Bounds on the lowest ²Σ⁺ and ⁴Π levels of CHeH⁶⁺ (line, R = 0.8 bohr)

Three electrons move in the continuum around fixed nuclei: C, H and He lie on a line in that order, with spacing R, where R = 0.8. In atomic units Ĥ = h₁ + h₂ + h₃ + 1/r₁₂ + 1/r₁₃ + 1/r₂₃, with h = −∇²/2 − 6/r_C − 1/r_H − 2/r_He. Energies omit the nuclear repulsion, 2/0.8 + 6/0.8 + 12/1.6 = 17.5. The point group is C∞v, of whose rotations about the z axis only multiples of 45° are used to sort the states. In each of the sectors ²Σ⁺ (totally symmetric) and ⁴Π (transforming like x), the levels are E₀ ≤ E₁ ≤ …, with each multiplet counted once. Enclose E₀.

Bounds are rounded outwards (lower ones and ρ down, upper ones up). Percentage gaps come from the printed numbers.

The simplest bound unites the centres. With the hydrogen-like g_A = −∇²/2 − 9/r_A, h = (2/3)g_C + (1/9)g_H + (2/9)g_He, so dropping the repulsion and filling each g's shells gives at least −91.125 for doublets (1s² 2s) and −60.75 for quartets (1s 2s 2p). The states of h below −1.99 are counted by the eigenvalues above 1 of its Birman–Schwinger kernel. Expanding that in 1950 Sturmians, with a bound on the rest, shows that eigenvalue number 30 is at most 0.984, so there are only 29: 9×σ + 6×π + 3×δ + φ. Gaussian orbitals |i⟩ approximate those, and 4×σ + 2×π more allow for correlation. Bounds on their residuals prove h ≥ Σ eᵢ|i⟩⟨i| − 1.99(1 − P), where P projects on all 37. These are the main ones used below, with their radius about the centre of charge, their mean inverse distance from each kind of centre (which shows where they sit) and their e:

orbital | √⟨r²⟩ | ⟨1/r_C⟩ | ⟨1/r_H⟩ | ⟨1/r_He⟩ | e
1σ | 0.523 | 6.00 | 1.26 | 0.63 | −20.518
2σ | 0.783 | 1.36 | 2.13 | 1.29 | −8.435
1π | 0.915 | 1.55 | 1.09 | 0.64 | −6.752
3σ | 1.21 | 1.53 | 0.83 | 0.59 | −6.228
4σ | 1.2 | 1.08 | 1.19 | 1.91 | −5.985
2π | 1.4 | 0.83 | 0.94 | 0.86 | −4.272
5σ | 1.6 | 0.77 | 0.99 | 0.67 | −3.971
1δ | 1.5 | 0.78 | 0.73 | 0.56 | −3.678
1φ | 2.4 | 0.49 | 0.48 | 0.43 | −2.298

Without repulsion a configuration has its bare energy, the sum of its e. Bazley's projection restores part of the repulsion: by Cauchy–Schwarz, 1/r₁₂ is at least the operator that is (Q r₁₂ Q)⁻¹ on a set Q of orbital pairs and 0 elsewhere. One use of it is to split Ĥ into pairs, as half the sum of hᵢ + hⱼ + 2/rᵢⱼ. Each term is then above −26.873 (³Σ⁺) as a triplet and −34.739 (¹Σ⁺) as a singlet. That gives (3/4)(−26.873 − 34.739) ≥ −46.209 for doublets, which have on average 3/2 pairs of each kind, and (3/2)(−26.873) ≥ −40.310 for quartets, whose three pairs are all triplets. With the three projected repulsions kept together, a state with an electron outside P is only known to lie above the other two electrons' bound plus that electron's −1.99. That is a ceiling on the bounds, at −37.802 − 1.99 = −39.792 for doublets and −27.855 − 1.99 = −29.845 for quartets. With all pairs in Q, the sectors with the lowest bounds are:

sector | lowest configuration | bare | configurations | E₀ ≥
²Σ⁺ | (1σ)² 2σ | −20.518 − 20.518 − 8.435 = −49.471 | 1933 | −44.123
²Π | (1σ)² 1π | −20.518 − 20.518 − 6.752 = −47.788 | 2816 | −42.048
²Δ | (1σ)² 1δ | −20.518 − 20.518 − 3.678 = −44.714 | 2081 | −40.128
²Φ | (1σ)² 1φ | −20.518 − 20.518 − 2.298 = −43.334 | 1402 | ceiling
⁴Π | 1σ 2σ 1π | −20.518 − 8.435 − 6.752 = −35.705 | 1313 | −32.496
⁴Σ⁺ | 1σ 2σ 3σ | −20.518 − 8.435 − 6.228 = −35.181 | 797 | −32.231
⁴Σ⁻ | 1σ (1π)² | −20.518 − 6.752 − 6.752 = −34.022 | 667 | −30.554
⁴Δ | 1σ 2σ 1δ | −20.518 − 8.435 − 3.678 = −32.631 | 955 | −30.241
⁴Φ | 1σ 2σ 1φ | −20.518 − 8.435 − 2.298 = −31.251 | 634 | ceiling

The next bare energies in ²Σ⁺ are (1σ)² 3σ at −47.264, (1σ)² 4σ at −47.021 and (1σ)² 5σ at −45.007. The next bare energies in ⁴Π are 1σ 1π 3σ at −33.498, 1σ 1π 4σ at −33.255 and 1σ 2σ 2π at −33.225. With Q limited to pairs of the lowest orbitals (29 s in all), the ceiling and the first two levels' bounds are:

orbitals | ²Σ⁺ ceiling | E₀ ≥ | E₁ ≥ | ⁴Π ceiling | E₀ ≥ | E₁ ≥
2 | −40.258 | −44.716 | −44.497 | −29.962 | −34.725 | −33.500
4 | −40.251 | −44.708 | −44.490 | −29.962 | −32.759 | −32.339
5 | −40.218 | −44.664 | −44.214 | −29.947 | −32.744 | −32.230
8 | −40.178 | −44.590 | −42.542 | −29.904 | −32.685 | −31.306
13 | −40.172 | −44.569 | −42.534 | −29.897 | −32.638 | −30.807
18 | −40.150 | −44.539 | −42.452 | −29.889 | −32.626 | −30.775
29 | −40.146 | −44.532 | −42.448 | −29.887 | −32.608 | −30.754
32 | −39.950 | −44.300 | −42.164 | −29.860 | −32.581 | −30.724
37 | −39.792 | −44.123 | −41.986 | −29.845 | −32.496 | −30.676

For a normalized ψ of K symmetrized correlated Gaussians, λ = ⟨Ĥ⟩ is an upper bound and r = (Ĥ − λ)ψ is the residual. If λ < ρ ≤ E₁, then (Ĥ − E₀)(Ĥ − ρ) ≥ 0, which gives Temple's E₀ ≥ λ − ‖r‖²/(ρ − λ). Even with half its kinetic energy, h is certified to stay above −42. So with T the electrons' kinetic energy and any s > 0, Ĥ + c ≥ (T + s)/2 for c = 126 + s/2. Dividing the product by Ĥ + c discounts the residual's short wavelengths, and gives the weighted bound E₀ ≥ λ − μ(ρ + c)/(ρ − λ) for a certified μ ≥ 2⟨r|(T + s)⁻¹|r⟩. Both norms are rounded up far enough to cover the rounding of λ.

²Σ⁺ has ρ = −41.99, s = 50 and c = 151:

K | λ | ‖r‖² | μ | Temple's bound | weighted bound | seconds
4 | −43.221 | 438 | 0.616 | −399.1 | −97.771 | 0.2
8 | −43.527 | 324 | 0.276 | −254.4 | −63.102 | 0.4
16 | −43.650 | 152 | 0.116 | −135.3 | −51.268 | 1
32 | −43.705 | 101 | 0.0331 | −102.6 | −45.809 | 2.8
64 | −43.722 | 65.0 | 0.00923 | −81.3 | −44.303 | 10
128 | −43.726 | 32.4 | 0.00201 | −62.4 | −43.853 | 33
256 | −43.7269 | 15.7 | 0.000301 | −52.77 | −43.7458 | 150

In the last row ρ − λ = 1.7369, so the weighted bound subtracts 0.000301·109.01/1.7369 ≤ 0.0189.

⁴Π has ρ = −30.68, s = 50 and c = 151 (its Gaussians also reach ⁴Φ, which Bazley's bound puts above −29.845):

K | λ | ‖r‖² | μ | Temple's bound | weighted bound | seconds
2 | −31.339 | 380 | 1.13 | −608.0 | −237.655 | 0.1
4 | −31.895 | 275 | 0.416 | −258.3 | −73.091 | 0.3
8 | −32.189 | 182 | 0.222 | −152.8 | −49.891 | 0.8
16 | −32.337 | 151 | 0.120 | −123.5 | −41.051 | 2.2
32 | −32.404 | 91.2 | 0.0446 | −85.4 | −35.517 | 7.1
64 | −32.427 | 47.1 | 0.0140 | −59.4 | −33.392 | 22
128 | −32.433 | 30.8 | 0.00361 | −50.1 | −32.681 | 79

In the last row ρ − λ = 1.753, so the weighted bound subtracts 0.00361·120.32/1.753 ≤ 0.248.

Here are the lower bounds together. In brackets is each one's gap to the best upper bound, relative to the ionization energy (the ion's ground energy, from a separate trial function, less this level's upper bound: −37.433 + 43.726 = 6.293 for ²Σ⁺) and the mean electron repulsion (3.012 for ⁴Π).

method | ²Σ⁺ | ⁴Π
united centres | −91.125 (753%) | −60.75 (940%)
bare | −49.471 (91%) | −35.705 (109%)
pairs | −46.209 (39%) | −40.310 (262%)
Bazley, 37 orbitals | −44.123 (6.3%) | −32.496 (2.1%)
Temple | −52.77 (144%) | −50.1 (587%)
weighted | −43.7458 (0.30%) | −32.681 (8.2%)
E₀ ∈ | [−43.7458, −43.7269] | [−32.496, −32.433]

⁴Π − ²Σ⁺ is in [11.2309, 11.3128], and the first row whose bound on ⁴Π proves that order is "bare". Adding 17.5 for the centres puts ²Σ⁺ above −26.246, at least 8.101 above separated ground-state C⁴⁺ + He⁺ + H⁺ (at most −(6 − 5/16)² − 2 ≤ −34.347, by a screened 1s² trial function). Adding 17.5 for the centres puts ⁴Π above −14.996, at least 5.504 above separated ground-state C⁵⁺ + He⁺ + H (−18 − 2 − 1/2 = −20.5). The lowest doublet is ²Σ⁺, as the same methods give ²Π ≥ −42.048, ²Δ ≥ −40.128 and at least −39.792 in every other sector. The lowest quartet is ⁴Π, as the same methods give ⁴Σ⁺ ≥ −32.231, ⁴Σ⁻ ≥ −30.554, ⁴Δ ≥ −30.241 and at least −29.845 in every other sector. The last trial functions have these means, which are not bounds (Σ runs over the electrons or their pairs, and equivalent centres are averaged):

state | kinetic energy | r₁₂ | Σ1/rᵢⱼ | Σ1/r_C | Σ1/r_H | Σ1/r_He
²Σ⁺ | 35.457 | 0.978 | 5.304 | 12.361 | 4.385 | 2.967
⁴Π | 24.853 | 1.21 | 3.012 | 8.406 | 4.219 | 2.822